Vibrational levels v = 0 to 3 of ¹³⁰Te¹H

The ²Π state of ¹³⁰Te¹H, not rotating and with electron spin ignored, is modelled in cm⁻¹ on the whole line by

H = −37.93 d²/dx² + V, V = 30050y² + 600y⁴ − 900y⁵, y = 1 − e⁻ˣ < 1.

Here x = 1.5(r − 1.664) for a bond length r in Å, and the reduced mass 1.0001 u gives the kinetic coefficient K = 37.93. V was fitted to CCSD(T)/def2-TZVPP energies from 1.34 to 2.34 Å (rms error 6 cm⁻¹ about its unrounded minimum) and made to keep a single well outside that range; the rounded numbers define H.

Enclose the eigenvalues E₀ < … < E₃. Could a single Morse curve have these 4 levels? All claims are about this model, not about experiment.

Bounds, including derived ones and any figure marked "at least", are rounded outwards (lower ones down, upper ones up). Unless stated otherwise, widths and differences come from the printed numbers.

A lower bound on E₃ from a trial function needs one on E₄ first. The Morse curve M = 29700y² lies under V, since V − M ≈ 350y² + 600y⁴ − 900y⁵ is never negative for y ≤ 1 (Sturm's theorem). Its levels, 2122.754(v + ½) − 37.93(v + ½)², are lower bounds by the min–max principle: E₀ ≥ 1051.8, E₁ ≥ 3098.7, E₂ ≥ 5069.8, E₃ ≥ 6964.9 and E₄ ≥ 8784.3.

As trial functions take φ_v = exp(−(27.707 − v)x − 28.22e⁻ˣ) L_v^(55.414 − 2v)(56.44e⁻ˣ), with L a Laguerre polynomial. They are the eigenfunctions of a Morse curve close to 30206(y − 0.000461)², and their mean energies ε and variances σ² are rational. Kato's inequalities, ε − σ²/(β − ε) ≤ E_v ≤ ε + σ²/(ε − α) for E_(v−1) ≤ α < ε < β ≤ E_(v+1), pass each level's best bound so far to its neighbour. Going down, the first step is 7018.46852 − 187.26/(8784.3 − 7018.46852) for E₃. Going up from E₀ ≤ 1058.7195, the first step is 3120.04572 + 34.365/2061.32622 for E₁.

v | ε | σ² | lower | upper
0 | 1058.71949 | 16.03 | 1058.7117 | 1058.7195
1 | 3120.04572 | 34.365 | 3120.0284 | 3120.0624
2 | 5106.81438 | 75.323 | 5106.7749 | 5106.8523
3 | 7018.46852 | 187.26 | 7018.3624 | 7018.5665

Lehmann's method uses all functions at once: if (H − λ)(H − 8784.3) is negative on a j-dimensional space, at least j levels lie between λ and 8784.3, and as at most 4 lie below that, E_(4−j) > λ. Take exp(−(24.707 + k)x − 28.22e⁻ˣ) for k = 0, …, N − 1, which span φ₀ to φ₃ at N = 4. With Ritz values from above, the widths, in parts per million of the fundamental (2061 cm⁻¹), are as follows. The first row is the table above, and the others are taken before rounding. Only the first row's time includes optimizing the exponents.

functions | E₀ | E₁ | E₂ | E₃ | time
one each | 3.8 | 16 | 38 | 99 | 400 ms
N = 4 | 0.19 | 1.5 | 8.6 | 49 | 7 ms
N = 8 | <0.001 | <0.001 | <0.001 | 0.50 | 10 ms
N = 12 | <0.001 | <0.001 | <0.001 | <0.001 | 10 ms

Combining the same 4 functions divides the width by 20 for E₀, and by 2.0 for E₃. To these digits no ε falls below its level, though only that of φ₀ is an upper bound in general. The best of these enclosures for ¹³⁰Te¹H, rounded outwards, are:

v | E_v | E_v − 2E_(v−1) + E_(v−2)
0 | [1058.7146, 1058.7147] | –
1 | [3120.0434, 3120.0435] | –
2 | [5106.8103, 5106.8104] | [−74.5621, −74.5617]
3 | [7018.4456, 7018.4457] | [−75.1318, −75.1314]

A Morse spectrum has equal second differences, so these levels are not one. Extrapolating it from the lowest three gives 3E₂ − 3E₁ + E₀ for v = 3. That lies in [7019.0150, 7019.0157], and is too high by at least 0.56 cm⁻¹.

Gaps and ratios use the printed bounds unless stated. Intermediate decimals and uncertified values are each rounded from full precision.